Local energies of the spin-½ compass J₁–J₂ chain with a field along z

Each site n ∈ ℤ has a spin Sₙ of length ½ (ħ = 1), and

H = Σₙ [SˣₙSˣₙ₊₁ + 0.5 SᶻₙSᶻₙ₊₂ − 0.75 Sᶻₙ].

Bound the ground-state energy per site, e, by Barta's inequality with Jastrow functions.

Bounds are rounded outwards (lower ones down, upper ones and ⟨H⟩ up), but a fraction's decimal after ≈ is rounded to the nearest. Gaps come from the printed bounds.

Turning S₁, S₃, … by π about z leaves no positive off-diagonal element. The ground state is then nonnegative, so for any ψ > 0, e is an average of the local energy Hψ/ψ per site over configurations, and at least its minimum.

For ψ = 1 the local energy is −0.5 on the repeated pattern ↑, 0.25 on ↓, −0.125 on ↑↓, −5/12 on ↑↑↓ and −0.4375 on ↑↑↑↓, and a search of all patterns finds nothing lower than −0.5.

For ψ = Πₙ u^(Sᶻₙ), lowering Sᶻₙ and lowering Sᶻₙ₊₁ multiplies ψ by u⁻²; lowering Sᶻₙ and raising Sᶻₙ₊₁, by 1.

pattern | local energy | at u = 4/3
↑ | −0.25 − 0.25u⁻² | −0.3906
↓ | 0.5 − 0.25u² | 0.0556
↑↓ | −0.125 | −0.1250
↑↑↓ | −1/3 − (1/12)u⁻² | −0.3802
↑↑↑↓ | −0.3125 − 0.125u⁻² | −0.3828
↑↑↓↓ | −0.25 − 0.0625(u⁻² + u²) | −0.3963

Each piece of the local energy depends on at most three consecutive spins, so a configuration is a path through overlapping words, and the lowest is a cycle. The table shows a few, including the lowest from a search of them all, the pattern ↑↑↓↓, so e ≥ −913/2304 ≈ −0.3963. In units of 1/2304, the pieces that depend on a word's last spin and on none later add up to −900 on ↑↑↑, 0 on ↑↑↓, −1152 on ↑↓↑, −448 on ↑↓↓, −1476 on ↓↑↑, 576 on ↓↑↓, −1728 on ↓↓↑, 128 on ↓↓↓. With V equal to 0 on ↑↑, −913 on ↑↓, −563 on ↓↑, −1378 on ↓↓, adding V(word without its first spin) − V(word without its last) brings each to −913 or more.

For ψ = Πₙ u^(Sᶻₙ) v^(2 SᶻₙSᶻₙ₊₁) w^(2 SᶻₙSᶻₙ₊₂), lowering Sᶻₙ and lowering Sᶻₙ₊₁ multiplies ψ by u⁻² v^(−2Sᶻₙ₋₁ − 2Sᶻₙ₊₂) w^(−2Sᶻₙ₋₂ − 2Sᶻₙ₋₁ − 2Sᶻₙ₊₂ − 2Sᶻₙ₊₃); lowering Sᶻₙ and raising Sᶻₙ₊₁, by v^(−2Sᶻₙ₋₁ + 2Sᶻₙ₊₂) w^(−2Sᶻₙ₋₂ + 2Sᶻₙ₋₁ − 2Sᶻₙ₊₂ + 2Sᶻₙ₊₃).

pattern | local energy | at u = 5/3, v = 9/8, w = 9/10
↑ | −0.25 − 0.25u⁻²v⁻²w⁻⁴ | −0.3584
↓ | 0.5 − 0.25u²v⁻²w⁻⁴ | −0.3363
↑↓ | 0.125 − 0.25v²w⁻⁴ | −0.3573
↑↑↓ | −1/6 − (1/12)u⁻²v² − (1/6)w² | −0.3396
↑↑↑↑↓ | −0.3 − 0.05u⁻²v⁻² − 0.1u⁻²w⁻² | −0.3587
↑↑↑↓↓ | −0.15 − 0.1(u⁻²w² + v⁻²w²) − 0.05u²v²w⁴ | −0.3585

With words of six spins, the search finds no cycle below the pattern ↑↑↑↑↓, so e ≥ −269/750 ≈ −0.3587.

A matrix-product state of bond dimension 32 gives e ≤ −0.35060. Each row below optimizes one factor for every product of z components of its type. The factors printed above were simplified, so a row of the same type can do better. A gap is the distance to −0.35060 as a fraction of |e| ≈ 0.35060.

products | factors | e ≥ | gap | some lowest patterns | ⟨H⟩ in ψ | time
one site | 1 | −0.395 | 13% | ↑, ↑↑↓↓ | −0.323 | 0.01 s
pairs, distance ≤ 1 | 2 | −0.392 | 12% | ↑, ↑↑↓, ↑↑↓↓ | −0.320 | 0.01 s
pairs, distance ≤ 2 | 3 | −0.3583 | 2.2% | ↑, ↓, ↑↓ | −0.34967 | 0.02 s
pairs, distance ≤ 3 | 4 | −0.3579 | 2.1% | ↓, ↑↓, ↑↓↓ | −0.34976 | 0.01 s
pairs, distance ≤ 4 | 5 | −0.3579 | 2.1% | ↓, ↑↓, ↑↓↓ | −0.34980 | 0.03 s
pairs, distance ≤ 5 | 6 | −0.3572 | 1.9% | ↓, ↑↓, ↑↓↓ | −0.34975 | 0.1 s
pairs, distance ≤ 6 | 7 | −0.3571 | 1.9% | ↓, ↑↓, ↑↓↓ | not computed | 0.3 s
degree ≤ 4, distance ≤ 4 | 15 | −0.3527 | 0.60% | ↑, ↑↓↓, ↑↑↓↓ | −0.35044 | 0.1 s
degree ≤ 4, distance ≤ 5 | 26 | −0.3520 | 0.40% | ↑, ↑↑↓↓, ↑↑↑↓↓ | −0.35050 | 0.4 s

So local energies and that state give −0.3520 ≤ e ≤ −0.35060. The lower bound comes from the optimized factors of the row “degree ≤ 4, distance ≤ 5”, by a separate certificate that is not printed. For comparison, locally translation-invariant density matrices on seven spins give e ≥ −0.35123 (0.5 s), a gap of 0.00063, which is 2.2 times narrower than the 0.00140 of local energies. Altogether, with those density matrices, −0.35123 ≤ e ≤ −0.35060.